Frustrating spins 1/2 and 3/2 on an elongated square bipyramid

Sites 1, 3, 6, 8, 9, 10 have spin s = 1/2; sites 2, 4, 5, 7 have spin s = 3/2. H = Σ J Sᵢ·Sⱼ over 20 bonds:
J = 1 on 1–2, 1–4, 1–5, 1–9, 2–3, 2–6, 3–4, 3–7, 3–9, 4–8, 5–6, 5–8, 6–7, 6–10, 7–8, 8–10
J = x on 2–9, 4–9, 5–10, 7–10
As x rises from 0, bound the first point x* at which the ground state's total spin changes.

Bounds are rounded outwards (lower ones down, upper ones up), and the intercepts and slopes of the states' lines are rounded up. Percentages come from the printed bounds.

Write H = A + xB. For x ≤ 0, Lieb–Mattis applies to the sublattices {1,3,6,8} and {2,4,5,7,9,10}, of spins 4×1/2 = 2 and 4×3/2 + 2×1/2 = 7, so S = 5. Let E be the lowest energy with S = 5, and F that of the other 9 sectors. Certified diagonalization (0.3 s) gives, at x = 0:
S | multiplets | energy ≥ | slope ⟨B⟩ ≤
1 | 438 | −7.465 | 1.276
2 | 564 | −8.666 | −0.342
3 | 532 | −9.968 | −2.212
4 | 396 | −11.008 | 0.577
5 | 236 | −11.901 | 2.961
6 | 111 | −7.449 | 2.964
7 | 39 | −2.292 | 2.972
8 | 9 | 3.545 | 2.984
The 2 sectors left out have energy ≥ −6.552.

Split B into solvable pieces, with S(…) summing spins:
  S₉·S(2,4) ≥ −(1/2)×(3 + 1) = −2; likewise S₁₀·S(5,7)
So B ≥ −2×2 = −4. By Weyl, F ≥ −11.008 − 4x while E's state at x = 0 gives E ≤ −11.9 + 2.961x, so x* ≥ 0.892/6.961 ≥ 0.128.

E and F are concave, so they lie above their chords and below their states' lines ⟨A⟩ + x⟨B⟩. The spin holds while one of E's lines is under F's chords, and has changed once one of F's lines is under E's chords. A coarse scan first finds the spin changed at x = 0.5, so start there.
x = 0.5: E ≥ −10.426 with line −11.893 + 2.936x, and F ≥ −11.817 (S = 3) with line −9.85 − 3.933x.
  −11.9 + 2.961x minus F's chord is −0.892 at 0 and 1.3975 at 0.5, so x* ≥ 0.5×0.892/2.2895 ≥ 0.19.
  −9.85 − 3.933x minus E's chord is 2.051 at 0 and −1.3905 at 0.5, so x* ≤ 0.5×2.051/3.4415 ≤ 0.30.
x = 0.25: E ≥ −11.162 with line −11.899 + 2.952x, and F ≥ −11.027 (S = 4) with line −10.934 − 0.37x.
  [0, 0.25] is safe: at worst, at 0.25, −11.161 < −11.027.
  −11.899 + 2.952x minus F's chord is −0.134 at 0.25 and 1.394 at 0.5, so x* ≥ 0.25 + 0.25×0.134/1.528 ≥ 0.271.
  −10.934 − 0.37x minus E's chord is 0.1355 at 0.25 and −0.693 at 0.5, so x* ≤ 0.25 + 0.25×0.1355/0.8285 ≤ 0.291.
x = 0.3: E ≥ −11.0139 with line −11.8985 + 2.9488x, and F ≥ −11.0465 (S = 4) with line −10.9238 − 0.4088x.
  −11.8985 + 2.9488x minus F's chord is −0.1343 at 0.25 and 0.03264 at 0.3, so x* ≥ 0.25 + 0.05×0.1343/0.16694 ≥ 0.2902.
  −10.9238 − 0.4088x minus E's chord is 0.136 at 0.25 and −0.03254 at 0.3, so x* ≤ 0.25 + 0.05×0.136/0.16854 ≤ 0.2904.

So 0.2902 ≤ x* ≤ 0.2904. The width is 0.069% of the lower end, and Weyl's bound reached 44% of that end. To first order in x, S = 3 would cross at (−9.968 + 11.901)/(2.961 + 2.212) ≈ 0.374. Classical spins start to cant near 0.286. Further diagonalization finds a ground state with S = 4 at x = 0.291; S = 3 at x = 0.5, 1, 1.5, 2, 3, 5 and 10.